Lower bounds from spin-reflection positivity for a C₁₀H₁₀ hydrocarbon with one square in the Hubbard model

The molecule is C₁₀H₁₀, with the SMILES C=CC(C=C)=CC1=CC=C1. Its 10 carbons, numbered in that order, have one π orbital each, and the 10 bonds are 1–2–3–4–5, 6–7–8–9–10, 3–6 and 7–10. The Hamiltonian is H = −t Σ hᵢⱼ + U Σ nᵢ↑nᵢ↓, where hᵢⱼ = Σσ (c†ᵢσ cⱼσ + h.c.) hops along a bond. Here t = 1 and U = 1.5, so energies are in units of t.

E(M) is the lowest energy of this finite lattice model with 10 π electrons and Sᶻ = M, that is, with total spin at least M. We certify these energies and the spin gap.

Bounds are rounded outwards (lower ones down, upper ones up), unless marked ≈. Differences and percentages come from the printed numbers, and errors marked < are rounded up.

Atoms 1, 3, 5, 7 and 9 form one sublattice, against five in the other, and we start from half the difference, M = 0. Exchange particles and holes for the down spins, with a sign on one sublattice. A state becomes a 252×252 matrix W, indexed by the occupations a of five up electrons and b of five down holes. H acts as L(W) = TW + WT + D∘W, where T is the spinless hopping, ∘ multiplies entries, and D(a, b) = 7.5 − 1.5a·b. The cross term is minus a Gram matrix.

Replacing a Hermitian W by |W| can't raise that term and changes no other, so some lowest state has W₀ ⪰ 0 (Lieb). If W ≻ 0 and L(W) ⪰ eW, then E(0) tr(W₀W) = tr(W₀L(W)) ≥ e tr(W₀W). This matrix form of Barta's bound needs only 252×252 factorizations for 63,504 amplitudes. The Hückel levels are ±2.236, ±1.848, ±1, ±0.765 and 0 (twice). W = 1 has L(W) = 2T, so the lowest five give e ≈ 2×(−5.849) = −11.698. The best determinant found gives −8.30580 and a converged Lanczos vector −8.67946. Errors below are measured from the latter, as shares of the correlation energy between the two, 0.37366.

The matrix exp(−βT) is a projected spin-density-wave state, and multiplying its entries by exp(−gD), a Gutzwiller factor, keeps it positive. With tr W² = 1 and δ = 10⁻⁷ added to the diagonal, the largest e and the Rayleigh quotient bracket E(0) (a dash is below −100):

β | g = 0 | g = 0.05 | g = 0.1 | g = 0.2 | g = 0.3
0.3 | [−10.0, −5.2] | [−10.1, −5.0] | [−10.1, −4.7] | [−10.3, −4.2] | [−10.5, −3.7]
0.5 | [−9.37, −7.0] | [−9.45, −6.8] | [−9.54, −6.5] | [−9.8, −6.0] | [−10.0, −5.5]
0.7 | [−12.2, −7.82] | [−9.20, −7.72] | [−9.20, −7.5] | [−9.38, −7.1] | [−9.58, −6.7]
1.5 | [–, −8.34] | [−36, −8.46] | [−15.4, −8.52] | [−8.88, −8.50] | [−9.08, −8.28]
3 | [–, −8.25] | [−54, −8.43] | [−27, −8.55] | [−16.4, −8.641] | [−14.2, −8.53]
10 | [–, −8.21] | [−93, −8.38] | [−59, −8.51] | [−49, −8.618] | [−56, −8.52]

The best lower bound here, at β = 1.5 and g = 0.2, errs by 54%, and the best upper bound, at β = 3 and g = 0.2, by 10%. The latter state's own lower bound is worse than that of W = 1. Lanczos vectors grown from W = 1 needn't be positive, so δ is tuned for their lower bounds.

steps | least eigenvalue of W | δ | E(0) ≥ | error | E(0) ≤ | error
4 | −0.03 | 0.1 | −9.77 | 292% | −7.314 | 365%
8 | −0.006 | 0.1 | −9.13 | 121% | −8.590 | 24%
12 | −0.001 | 0.03 | −9.31 | 169% | −8.6763 | 0.85%
16 | −2×10⁻⁴ | 0.003 | −8.774 | 25% | −8.67928 | 0.048%
24 | 2×10⁻⁶ | 3×10⁻⁴ | −8.697 | 4.7% | −8.67946 | <0.003%

After 61 Lanczos steps, W's eigenvalues begin 0.671, 0.671, 0.120, 0.120 and 0.106. With δ = 10⁻⁷ it proves −8.67948 ≤ E(0) ≤ −8.67946, in 0.4 s. Other sectors go the same way.

M | size of W | free electrons | E(M) ≥ | E(M) ≤ | E(M) − E(M − 1)
0 | 252 | −11.698 | −8.6795 | −8.6794 | –
1 | 210 | −11.698 | −8.6287 | −8.6286 | [0.0507, 0.0509]
2 | 120 | −10.168 | −7.5000 | −7.4999 | [1.1286, 1.1288]
3 | 45 | −8.168 | −6.1111 | −6.1110 | [1.3888, 1.3890]
4 | 10 | −4.472 | −3.3234 | −3.3233 | [2.7876, 2.7878]
5 | 1 | 0.000 | 0.0000 | 0.0000 | [3.3233, 3.3234]

So the ground state is a singlet, and the lowest state of higher spin is 0.0507 to 0.0509 above it, against 0.000 for free electrons.